Beyond T2 with three-electron density matrices: 1-hydroxybutadiene (C₄H₆O) with its C2–C3–C4–O dihedral at 150°, (6e, 6o)

The model geometry is planar Cs, with these bond lengths in Å: C1–C2 1.33; C2–C3 1.44; C3–C4 1.33; C4–O 1.35; C1–H1 1.08; C1–H2 1.08; C2–H3 1.08; C3–H4 1.08; C4–H5 1.08; O–H6 0.97. Angles: C4–C3–C2 123°, C1–C2–C3 124°, O–C4–C3 126°, H4–C3–C2 117°, H3–C2–C3 116°, H5–C4–C3 123°, H1–C1–C2 122°, H2–C1–C2 122°, H6–O–C4 110°. Dihedrals: C4–C3–C2–C1 180°, O–C4–C3–C2 180°, H1–C1–C2–C3 0°, H6–O–C4–C3 0°. From there the two halves turn rigidly about C3–C4, until the dihedral C2–C3–C4–O is 150°. H is the Coulomb Hamiltonian of 6 electrons in the 6 natural orbitals of a singlet CASSCF/6-31G solution, with 16 inner orbitals kept full. This finite model is defined by its integrals in double precision, and its lower bounds say nothing about the continuum.

Orbitals (main atomic weights):
1: σ(C3–C4, C3–H4); C4 2p 27%, C3 2s 26%, C3 2p 23%
2: σ(C3–C4, C3–H4); C3 2p 51%, H4 1s 32%
3: π(C3–C4); C3 2p 52%, C4 2p 42%
4: π*(C3–C4); C4 2p 50%, C3 2p 42%
5: σ*(C3–C4, C3–H4); H4 1s 40%, C3 2s 33%
6: σ*(C3–C4); C3 2p 41%, C4 2s 21%, C4 2p 16%

The determinant Φ with occupations |222000⟩ lies at −229.6644 hartree. E is H's lowest singlet eigenvalue, in millihartree (mEh) from there, and −E will be called the correlation energy. How much of the gap that the two-electron conditions leave do the four three-electron conditions close, and which of them matter?

Energy bounds are rounded outwards (lower ones down, upper ones up). The gaps and percentages that follow come from the printed numbers.

⟨H⟩ is linear in the one- and two-electron density matrices (the moments), so its minimum under conditions that every state obeys is a lower bound, here certified in interval arithmetic. The minimizing moments are called the optimum. With annihilators a, occupations n = a†a and their total N, ⟨B†B⟩ ≥ 0 for any linear combination B of monomials aa (D), a†a† (Q) or a†a (G). For aaa (T1) or a†aa (T2), the three-electron terms cancel in ⟨B†B + BB†⟩ ≥ 0. The moments are spin-invariant, and obey the sum rules ⟨X(N − 6)⟩ = ⟨XS_z⟩ = 0 for X = 1 or a†a.

Full CI (175 singlet functions) gives a state Ψ with the leading weights |222000⟩ 0.945, |220200⟩ 0.031, |211101⟩ 0.0044, |121110⟩ 0.0039, |121101⟩ 0.0027, |202020⟩ 0.0026. Ψ proves E ≤ −75.2927 and is numerically exact, so a lower bound's gap to that is its own slack. With two-electron moments alone:
conditions | E ≥ | gap | gap over −E | seconds
DQG | −80.10 | 4.8073 | 6.4% | 0.2
DQG+T1 | −76.282 | 0.9893 | 1.3% | 0.4
DQG+T1+T2 | −75.4268 | 0.1341 | 0.18% | 1.9

T1 and T2 each ask only that a sum of two squares be positive. With three-electron moments as further unknowns, each square can be held positive alone: ⟨B†B⟩ ≥ 0 for B of type aaa (D3) and a†a†a† (Q3), which add up to T1, and a†aa (E3) and a†a†a (F3), which add up to T2. The sum rules, now also with X = a†a†aa, tie the 20 electron triples to the 15 pairs. The unknowns grow from 372 to 3,067, and the new conditions are matrices of these sizes.
operators | size
D3, Q3, spin 1/2 | 70
D3, Q3, spin 3/2 | 20
E3, F3, spin 1/2 | 216
E3, F3, spin 3/2 | 90

Each line below adds some of them to DQG+T1+T2. An eigenvalue is the least value of a condition's mean square over B with coefficients of norm 1, and the last column has those below −10⁻⁵ of the conditions left out, at the optimum found. That optimum is uncertified. Its three-electron moments do not enter ⟨H⟩ and need not be unique, so one violated inequality can sometimes be mended at no cost, even where the whole condition cannot.
added | E ≥ | gap over −E | share of the DQG+T1+T2 gap closed | seconds | eigenvalues
D3 and Q3 | −75.4267 | 0.18% | 0.1% | 37 | E3 −0.0014, F3 −0.0015
E3 | −75.3046 | 0.016% | 91% | 43 | Q3 −0.00010, F3 −0.00015
F3 | −75.3057 | 0.017% | 90% | 47 | D3 −0.00015, E3 −0.00022
E3 and F3 | −75.2947 | 0.0027% | 99% | 40 | –
all four | −75.2946 | 0.0025% | 99% | 41 | –

With D3 and Q3, the optimum violates F3, for example on orbitals 1, 2 [σ(C3–C4, C3–H4)], 4 [π*(C3–C4)], 5 [σ*(C3–C4, C3–H4)] and 6 [σ*(C3–C4)]. Take B₁ = a†₄↑a†₅↑a₁↓, B₂ = a†₄↑a†₆↑a₂↓, B₃ = a†₂↑a†₄↑a₆↓ and B₄ = a†₁↑a†₄↑a₅↓.
rounded mean of | Ψ | optimum
B₁†B₁ = n₁↓(1−n₄↑)(1−n₅↑) = n₁↓ − n₁↓n₄↑ − n₁↓n₅↑ + n₁↓n₄↑n₅↑ | 0.95109 | 0.95089
B₂†B₂ = n₂↓(1−n₄↑)(1−n₆↑) | 0.95000 | 0.94978
B₃†B₃ = (1−n₂↑)(1−n₄↑)n₆↓ | 0.00282 | 0.00291
B₄†B₄ = (1−n₁↑)(1−n₄↑)n₅↓ | 0.00254 | 0.00257
B₁†B₂ = −(1−n₄↑)a†₁↓a†₆↑a₅↑a₂↓ | −0.00253 | −0.00276
B₁†B₃ = −(1−n₄↑)a†₁↓a†₂↑a₆↓a₅↑ | 0.01745 | 0.01740
B₁†B₄ = (1−n₄↑)a†₁↑a†₁↓a₅↓a₅↑ | −0.03693 | −0.03742
B₂†B₃ = (1−n₄↑)a†₂↑a†₂↓a₆↓a₆↑ | −0.04012 | −0.04089
B₂†B₄ = −(1−n₄↑)a†₁↑a†₂↓a₆↑a₅↓ | 0.01746 | 0.01739
B₃†B₄ = −(1−n₄↑)a†₁↑a†₆↓a₅↓a₂↑ | −0.00216 | −0.00231
For B = B₁ + B₂ + 35B₃ + 36B₄, the last column gives ⟨B†B⟩ = 0.95089 + 0.94978 + 1225×0.00291 + 1296×0.00257 − 2×0.00276 + 70×0.01740 − 72×0.03742 − 70×0.04089 + 72×0.01739 − 2520×0.00231 = −0.11704, against 0.21043 in Ψ. T2 lets this pass, because the optimum's ⟨BB†⟩ is about 84, which makes up for it. Imposing this 4×4 block alone gains next to nothing.

The optima can be compared with Ψ. In this selection, n with no arrow counts both spins, and S is an orbital's spin.
rounded mean of | Ψ | all four | DQG+T1+T2 | DQG
n₁ | 1.984 | 1.984 | 1.984 | 1.981
n₂ | 1.979 | 1.979 | 1.979 | 1.978
n₃ | 1.925 | 1.925 | 1.925 | 1.918
n₄ | 0.075 | 0.075 | 0.075 | 0.082
n₅ | 0.020 | 0.020 | 0.020 | 0.021
n₆ | 0.017 | 0.017 | 0.017 | 0.019
a†₄↑a†₄↓a₃↓a₃↑ | −0.173 | −0.173 | −0.173 | −0.180
a†₅↑a†₅↓a₂↓a₂↑ | −0.052 | −0.052 | −0.052 | −0.058
a†₆↑a†₆↓a₂↓a₂↑ | −0.042 | −0.042 | −0.043 | −0.049
S₃·S₄ | −0.005 | −0.005 | −0.005 | −0.004

So −75.2946 ≤ E ≤ −75.2927. The three-electron conditions divide the gap by about 0.1341/0.0019 = 71, for 22 times the run time.